A lower bound on the ⁴S° energy of Cr²¹⁺, starting from three moments of the distance between electrons

In Cr²¹⁺, N = 3 electrons move around a fixed nucleus of charge Z = 24. In atomic units their nonrelativistic Hamiltonian is H = Σ h_i + Σ 1/r_ij, with h = −½∇² − Z/r and the second sum over the 3 pairs. We bound E, the lowest energy with total spin S = 3/2, orbital angular momentum L = 0 and odd parity, in the continuum and not just in a basis set. H conserves those and the z components of S and L, so we fix them all. States and levels of H always mean those of this sector. Working is shown rounded, but the final bounds have been verified in interval arithmetic from the exact integrals. Bounds on E are rounded outwards, and the windows between them come from the printed numbers. Some other working uses unrounded values, so its last digits may not match, and a number printed as zero may only be small.

Shells and pairs
The levels of h are −Z²/2n², which is −288 for the K shell (1s) and −72 for the L shell (2s and 2p). Call everything orthogonal to them external, or X. There h ≥ −Z²/18 = −32.00. With any K electron, the other two would need L = 0 and odd parity, which two electrons can't have. The lowest occupation of the shells is L³, with a one-electron energy of −(3/8)Z² = −216. Its only ⁴S° term comes from the configuration 2p³.

The mean of any function of r₁₂ in a pair state is a combination of the direct and exchange radial integrals F^k and G^k of its k-th Legendre component. For Z = 1 these are:
integral | r₁₂ | 1/r₁₂ | 1/r₁₂²
F⁰(2s,2p) | 2001/256 | 83/512 | 17/420
G¹(2s,2p) | −837/256 | 45/512 | 3/56
F⁰(2p,2p) | 1815/256 | 93/512 | 11/210
F²(2p,2p) | −165/256 | 45/512 | 2/21

They scale as 1/Z, Z and Z². Here are the pair states at Z = 24, with the mean number of pairs that the ⁴S° term has in each.
pair | number | integrals | ⟨r₁₂⟩ | ⟨1/r₁₂⟩ | ⟨1/r₁₂²⟩
2s2p ³P° | 0 | F⁰ − (1/3)G¹ | 0.3711 | 3.188 | 13.03
2p² ³P | 3 | F⁰ − (1/5)F² | 0.3008 | 3.938 | 19.20

The upper bound
Summed over the pairs, the repulsion is 3·3.938 = 11.81, so the hydrogenic state has the energy −204.19. With Z − q in place of Z in its orbitals, it has −(3/8)(Z² − q²) + 0.4922(Z − q). That is least at q = 0.656, and gives E ≤ −204.34.

A first lower bound
Bazley's inequality says that 1/r₁₂ ≥ Π(Π r₁₂ Π)⁻¹Π for any projector Π on pair states. Take Π to project on the LL pair states. The resulting Hamiltonian conserves the occupation of the shells. A pair within Π keeps a repulsion of 1/⟨r₁₂⟩. All other pairs keep nothing.

In L³ the repulsion kept is 3·3.325 = 9.97, which gives an energy of −206.03. Each other occupation that occurs in the sector has a floor under its energy.
occupation | one-electron energy ≥ | lowest term | repulsion kept | floor
L²X | −176.00 | 2s 2p ³P° | 2.69 | −173.31
LX² | −136.00 | – | 0 | −136.00
The only remaining occupation that symmetry doesn't rule out is X³, with a floor of −96.00.
Every floor is higher, so E ≥ −206.03.

Spending the spare energy
The other occupations have energy to spare, and we can trade it for more repulsion in the lowest one. Write V = 1/r₁₂, W = Π(Π r₁₂ Π)⁻¹Π and Q = 1 − Π. Bazley's inequality loses Δ = ΠVΠ − W. For any operator Y, expanding (1 − r₁₂Y)†V(1 − r₁₂Y) ≥ 0 gives V ≥ Y + Y† − Y†r₁₂Y. With Y = (1 − τ)W + τVΠ, that is V ≥ ΠVΠ − (1 − τ)²Δ + τ(QVΠ + ΠVQ). The last term takes the pair out of Π, and we remove it by completing a square with any κ > 0:
V ≥ ΠVΠ − (1 − τ)²Δ − τ²σ²/κ − κQ, where σ² = ΠV²Π − (ΠVΠ)².
The best τ is Δκ/(Δκ + σ²), which recovers τΔ. In return, a pair that is outside Π now attracts with strength κ. We use this only where the other electron is in the L shell, and keep Bazley's inequality elsewhere.

For example, 2p² ³P has Δ = 3.938 − 1/0.3008 = 0.613 and σ² = 19.20 − 3.938² = 3.70. For small κ a class of pairs recovers about κΔ²/σ². Q can be divided as well. Let a pair with both electrons external pay κ′ in place of κ. If σ′² is the share of σ² that comes from such states, then σ²/κ becomes (σ² − σ′²)/κ + σ′²/κ′. Finding σ′² takes further exact integrals, beyond the three moments. Summed over the pairs:
pairs | Δ | σ² | σ′² | Δ²/σ²
LL | 1.84 | 11.1 | 6.23 | 0.30

Each other occupation pays for every pair whose removal leaves the same shells as removing a pair from L³. Its spare energy, the height of its floor above −206.03, has to cover both that payment and the gain in the bound.
occupation | spare energy | payment
L²X | 32.72 | 2κ
LX² | 70.03 | κ′

We optimize the prices in several forms, to two digits, and note which occupation has the least left over.
form | κ | κ′ | least left over | gain
all equal | 15 | 15 | L²X | 1.31
all free | 15 | 68 | LX² | 1.50

The proof
LL pairs: σ²/κ is 4.85/15 + 6.23/68 = 0.415, so take τ = 0.82 ≈ 1.84/(1.84 + 0.415). The loss is 0.18²·1.84 + 0.82²·0.415 = 0.339.
So L³ keeps a repulsion of 11.81 − 0.34 = 11.47, for an energy of −204.53. After paying, the lowest other floors are −136.00 − 68 = −204.00 for LX², −173.31 − 2·15 = −203.31 for L²X and −96.00 for X³.

Result
−204.53 ≤ E ≤ −204.34. The window of 0.19 is 1.6% of the hydrogenic state's repulsion, where Bazley's inequality alone left 1.69.